Slowest relaxation of a stirred mixture of 4 species

N particles react by
2A ⇌ A + B, k = 3 forward, 9 back
A + B ⇌ B + C, k = 3 forward, 9 back
A + B ⇌ C + D, k = 3 forward, 9 back
A + C ⇌ 2C, k = 2 forward, 6 back
A + D ⇌ C + D, k = 1 forward, 3 back
at rates k·nn′/N, or k·n(n − 1)/N for like reactants. Bound the master equation's least nonzero decay rate Δ, over all compositions, as N → ∞.

All bounds are rounded outwards (lower ones down, upper ones up). The percentage width comes from the printed bounds.

Write dp/dt = −Hp/N. Detailed balance holds at A:B:C:D = 3:1:1:1, so H is similar to a sum of positive terms hᵢⱼ, one for each pair of particles. Two particles: H = [[6,−9,0,0,0], [−6,15,0,−9,−9], [0,0,1,0,−3], [0,−3,0,9,0], [0,−3,−1,0,12]] on AA,AB,AD,BC,CD; H = [[2,−12], [−2,12]] on AC,CC; and H = 0 on any other pair. So a pair term has norm at most 22.739.

Upper bounds. The fractions obey a′ = −3a² + 3ab − 2ac − ad + 9bc + 6c² + 12cd, b′ = 3a² − 12ab + 9cd, c′ = 6ab + 2ac + ad − 9bc − 6c² − 12cd, d′ = 3ab − 9cd. Near an equilibrium, linear observables are eigenfunctions up to an error of order 1/√N, so each nonzero eigenvalue x of the linearized dynamics is at least Δ. Among the species present, its matrix is minus the Jacobian. For absent species it is instead minus the rate matrix of one such particle in that background, which counts as lost when a reaction leaves two of them. For example, by composition A:B:C:D,
0:1:0:0 has [[15,0,−9,0], [0,0,0,0], [−3,0,9,0], [0,0,0,0]], x²(x − 6)(x − 18) = 0, so Δ ≤ 6.
0:0:0:1 has [[1,0,−3,0], [0,0,0,0], [−1,0,12,0], [0,0,0,0]], x²(x² − 13x + 9) = 0, so Δ ≤ (13 − √133)/2 ≤ 0.7338.
0:1:0:1 has [[16,0,−21,0], [0,0,0,0], [−7,0,21,0], [0,0,0,0]]/2, x²(4x² − 74x + 189) = 0, so Δ ≤ (37 − √613)/4 ≤ 3.061.
3:1:1:1 has [[6,−6,−9,−3], [−2,12,−3,−3], [−3,−3,9,3], [−1,−3,3,3]]/2, x(2x³ − 30x² + 123x − 81) = 0, so Δ ≤ 0.8099.

Lower bounds. H² sums products of pair terms that coincide (≥ 0), share one particle (T) or are disjoint (R ≥ 0). If T + tR ≥ κH for n particles and some fixed t, averaging over the n-subsets of N particles gives T + tR(n − 3)/(N − 3) ≥ κH(N − 2)/(n − 2). For large N the left side is at most H², so Δ ≥ κ/(n − 2).

Lower bounds on Δ as n grows. Knabe's version uses only the n-particle gap ε and the pair term's norm, and the other columns are κ/(n − 2):
n | largest matrix | gap ε of H ≥ | Knabe (ε − 22.739)/(n − 2) | t = 0 | t = 1 | t = 100 | seconds
3 | 16 | 1.1 | none | fails (≈ −9.2) | fails (≈ −9.2) | fails (≈ −9.2) | 0.01
4 | 30 | 1.497 | none | fails (≈ −4.5) | fails (≈ −3.3) | fails (≈ −0.67) | 0.02
5 | 50 | 1.941 | none | fails (≈ −2.8) | fails (≈ −1.6) | 0.248 | 0.03
7 | 112 | 3.04 | none | fails (≈ −1.4) | fails (≈ −0.61) | 0.590 | 0.05
10 | 275 | 5.172 | none | fails (≈ −0.69) | fails (≈ −0.12) | 0.643 | 0.3

So 0.643 ≤ Δ ≤ 0.7338, a width of 12% of the upper bound. A worst state (uncertified) at n = 10, t = 100 has mean composition 10:1:1:88%, against 0:0:0:100% for the best equilibrium above.